A biaxial molecular magnet of spin 12 in a field along its medium axis: bounds from sums of squares

A giant spin has the anisotropy D S_z² + E′(S_x² − S_y²), with D = −1 and E′ = −0.2, so that z is its easy axis and y its hard one. The Zeeman field is (60, 0, 0). On the 25 states of S = 12, with [S_x, S_y] = iS_z,
H = −0.2 S_x² + 0.2 S_y² − S_z² − 60 S_x.
Bound the lowest eigenvalue E.

Bounds are rounded outwards (lower ones down, upper ones up). Gaps and percentages come from the printed numbers, unless stated otherwise.

A coherent state along the unit vector n has ⟨S_x²⟩ = 138 n_x² + 6, so ⟨H⟩ = −27.6 n_x² + 27.6 n_y² − 138 n_z² − 720 n_x − 6. At n = (1, 0, 0), E ≤ −753.600. At the unrounded minimum the curvatures of ⟨H⟩/S are 41.60 and 69.20, so harmonic fluctuations would lower its −753.6000 by (√69.20 − √41.60)²/4, to −754.4731 (uncertified). With m the projection on the unrounded best n, the states m = 11 and 10 lie 55.4 and 111 above m = 12, and |⟨12|H|10⟩| ≈ 9.97. Mixing m ≥ 10 gives E ≤ −754.4864, m ≥ 8 gives E ≤ −754.5042 and m ≥ 4 gives E ≤ −754.5044.

Berezin–Lieb. H is an integral over coherent-state projectors, which resolve the identity, of a function found by S_x → 13 n_x and S_x² → 13·13.5 n_x² − 6.5. So E is at least that function's minimum on the sphere. The function is −35.1 n_x² + 35.1 n_y² − 175.5 n_z² − 780 n_x + 6.5. Adding 424.71 (n² − 1) and completing squares, E ≥ 6.5 − 424.71 − 390²/389.61 ≥ −808.601.

Real squares. Adding 2.6 times the Casimir S_x² + S_y² + S_z² = 156 gives H + 405.6 = 2.4 S_x² + 2.8 S_y² + 1.6 S_z² − 60 S_x. Completing each square, E ≥ −405.6 − 30²/2.4 ≥ −780.600. Equality would need the sharp values S_x = 12.5, S_y = 0 and S_z = 0, against ΔS_y ΔS_z ≥ |⟨S_x⟩|/2 = 6.25.

Complex squares are positive too, and bring in the commutators:
A = 2.414 S_x − 28.9345, A†A = 5.827396 S_x² − 139.695766 S_x + 837.20529025,
B = 1.614 S_z − 2.131 iS_y, B†B = 4.541161 S_y² + 2.604996 S_z² − 3.439434 S_x.
With 2.614 times the Casimir,
H + 407.784 = 2.414 S_x² + 2.814 S_y² + 1.614 S_z² − 60 S_x = A†A/2.414 + B†B/1.614 + r S_y² − 28.9345²/2.414,
where r = 2.814 − 2.131²/1.614 ≈ 0.00039 > 0. So E ≥ −407.784 − 28.9345²/2.414 ≥ −754.597.

Diagonalization gives E ≤ −754.504461, which is about 0.904 below the best coherent state's −753.6000. Gaps are shares of that 0.904. The ground state's unrounded moments give ⟨A†A/2.414⟩ ≈ 0.081, ⟨B†B/1.614⟩ ≈ 0.0087 and ⟨r S_y²⟩ ≈ 0.0018. The harmonic estimate is too high by 3.5%. The best sums of squares of polynomials of degree d in the spin give these bounds, beside the (uncertified) moments of their dual solutions. Each row has its own certificate, which isn't printed, so d = 1 can beat the rounded squares above.
d | operators | E ≥ | gap | ⟨S_x²⟩ | ⟨S_y²⟩ | ⟨S_z²⟩ | ⟨S_x⟩ | time
1 | 4 | −754.594626 | 10% | 143.55 | 4.54 | 7.91 | 11.98 | 20 ms
2 | 9 | −754.504462 | 0.00011% | 143.63 | 4.66 | 7.71 | 11.98 | 50 ms
exact | – | −754.504462 | – | 143.63 | 4.66 | 7.71 | 11.98 | –

For other spins, with the linear terms multiplied by S/12, the energy, that scale and each method's gap are below. The row S = 12 uses the figures above, and the others unrounded ones.
S | E ≤ | scale | Berezin–Lieb | real squares | d = 1 | d = 2
3 | −48.190 | 0.190 | 7045% | 3242% | 46% | ≤0.01%
6 | −190.027 | 0.428 | 6308% | 2993% | 21% | ≤0.01%
12 | −754.504 | 0.904 | 5984% | 2887% | 10% | 0.00011%
24 | −3006.659 | 1.86 | 5826% | 2835% | 4.9% | ≤0.01%
48 | −12003.770 | 3.77 | 5751% | 2812% | 2.4% | ≤0.01%